Sum-rule bounds on the π polarizability of 4-borylbenzonitrile

4-Borylbenzonitrile, C₇H₆BN, is the planar ring C(CN)–CH–CH–C(BH₂)–CH–CH, numbered 1 to 6 in that order, with C7–N8 on C1 and B9 on C4. The ring atoms lie on a circle in the yz plane, with z pointing from its centre to C1 and numbers increasing from +z towards +y, and outside bonds are radial (120° angles within substituents). Its bonds, and their symmetric copies, are C1–C2 = 1.41, C2–C3 = 1.39, C3–C4 = 1.41, C1–C7 = 1.44, C7–N8 = 1.16, C4–B9 = 1.55, C–H = 1.09 and B–H = 1.19 Å. Ĥ is the Coulomb Hamiltonian of 8 π electrons (52 more are frozen) in 9 orbitals: π₁² π₂² π₃² π₄² of Hartree–Fock (RHF) in cc-pVDZ, and the 5 virtual π combinations closest to the STO-3G space. Its rounded integrals define a finite-basis problem, not the continuum one. Energies are in Eh, with totals counted from E(RHF) = −347.717 Eh. The Fock levels are π₁ −0.553 (25% on C1), π₂ −0.483 (33% on N8), π₃ −0.367 (26% each on C2 and C6), π₄ −0.363, π₅ 0.109 (34% on B9), π₆ 0.213 (26% each on C3 and C5), π₇ 0.242 (44% on B9), π₈ 0.368 (29% on C7) and π₉ 0.470 (18% on C1). Percentages are uncertified weights of orbitals on atoms and, below, of vectors in excitations i → a of the RHF determinant (only the largest are listed).

ψ is the lowest of 2744 ¹A₁ states (in C₂v). An excited state n, at ω above it, has strength s = |⟨n|Z|ψ⟩|², where Z sums the electrons' coordinates. Bound α_zz = 2Σs/ω, and likewise α_yy, in atomic units, from the sums m_k = Σsωᵏ, which are expectation values in ψ, and a sharp floor under ω. Bounds are rounded outwards. Widths are taken from the printed bounds; other table entries, intermediate steps and diagnostics use unrounded values.

Z takes ψ into 2743 excited ¹A₁ states, as 54% π₄ → π₅, 22% π₃ → π₆ and 4.6% π₂ → π₇. The lowest (76% π₄ → π₅) has ω ≥ Δ = 0.308. Both ψ and Δ come from an untimed diagonalization, and are then verified. The sums are m₀ = 9.07102, m₁ = 3.48348, m₂ = 1.42409 and m₃ = 0.634958. Putting every ω at Δ gives Unsöld's α_zz ≤ 2m₀/Δ = 18.142/0.308 ≈ 59.0. The mean is a₁ = m₁/m₀ = 0.38402, so by convexity α_zz ≥ 18.142/0.38402 ≈ 47.2. With the variance b₁² = m₂/m₀ − a₁² ≈ 0.00952, the worst case is a 2×2 matrix with elements a₁, b₁ and a* that has one level at Δ. That needs a* = 0.308 + 0.00952/(0.38402 − 0.308) ≈ 0.4332, so α_zz ≤ 18.142/(0.38402 − 0.00952/0.4332) ≈ 50.2. From m₃ the true element is a₂ ≈ 0.6359, and 18.142/(0.38402 − 0.00952/0.6359) ≈ 49.15 is a lower bound again. In general the sums through m_2k fix k Lanczos steps, and α_zz = 2m₀/(a₁ − b₁²/(a₂ − b₂²/…)). As the derivatives of 1/ω alternate in sign, this is too low when cut off after a_k (Gauss), and too high when closed by the a* that puts a pole at Δ (Radau):
k | a_k | b_k | a* | α_zz ≥ | ≤ | width/middle
1 | 0.3840 | 0.09757 | 0.4332 | 47.2 | 50.2 | 6.2%
2 | 0.6359 | 0.2668 | 0.6593 | 49.15 | 49.58 | 0.87%
3 | 0.9668 | 0.4009 | 0.8308 | 49.421 | 49.499 | 0.16%
4 | 1.126 | 0.4541 | 1.007 | 49.474 | 49.490 | 0.032%

The 4 steps take 31 ms. At k = 2, Gauss puts the rounded strengths 8.121 at 0.351 and 0.950 at 0.669, and Radau 4.635 at 0.308, 4.292 at 0.448 and 0.145 at 0.923. The uncertified spectrum's main lines are 3.82 at 0.309 (76% π₄ → π₅), 1.04 at 0.399 (52% π₃ → π₆) and 2.84 at 0.419 (35% π₄ → π₇). Radau's pole at Δ gives 61% of its bound, and the real level 50% of α_zz. The upper side has 20% of the unrounded slack. The oscillator strengths sum to 2m₁ = 6.97, against 8 active electrons.

Y takes ψ into 2548 excited ¹B₂ states, as 35% π₄ → π₆, 33% π₃ → π₅ and 11% π₃ → π₈. The lowest (49% π₃ → π₅) has ω ≥ Δ = 0.222. Here m₀ = 4.335, so α_yy ≤ 8.670/0.222 ≈ 39.1, and then:
k | a_k | b_k | a* | α_yy ≥ | ≤ | width/middle
1 | 0.4305 | 0.09724 | 0.2673 | 20.1 | 22.0 | 9.0%
2 | 0.7064 | 0.3172 | 0.4512 | 20.78 | 21.10 | 1.5%
3 | 0.8476 | 0.4119 | 0.6498 | 20.920 | 21.002 | 0.39%
4 | 1.080 | 0.5060 | 0.8178 | 20.959 | 20.984 | 0.12%

By each table's last row, the difference α_zz − α_yy lies in [28.490, 28.531], and its sign is settled at k = 1. At a frequency ν < 0.308, 2/ω becomes 1/(ω − ν) + 1/(ω + ν). At k = 4, the ν² coefficient of α_zz lies in [404.7, 406.9], and α_zz(ν) in:
ν | k = 1 | k = 2 | k = 4
0.092 | [50.1, 54.2] | [52.63, 53.37] | [53.178, 53.220]
0.18 | [60.5, 71.1] | [65.9, 68.9] | [67.97, 68.30]
0.28 | [100, 231] | [131, 206] | [167, 194]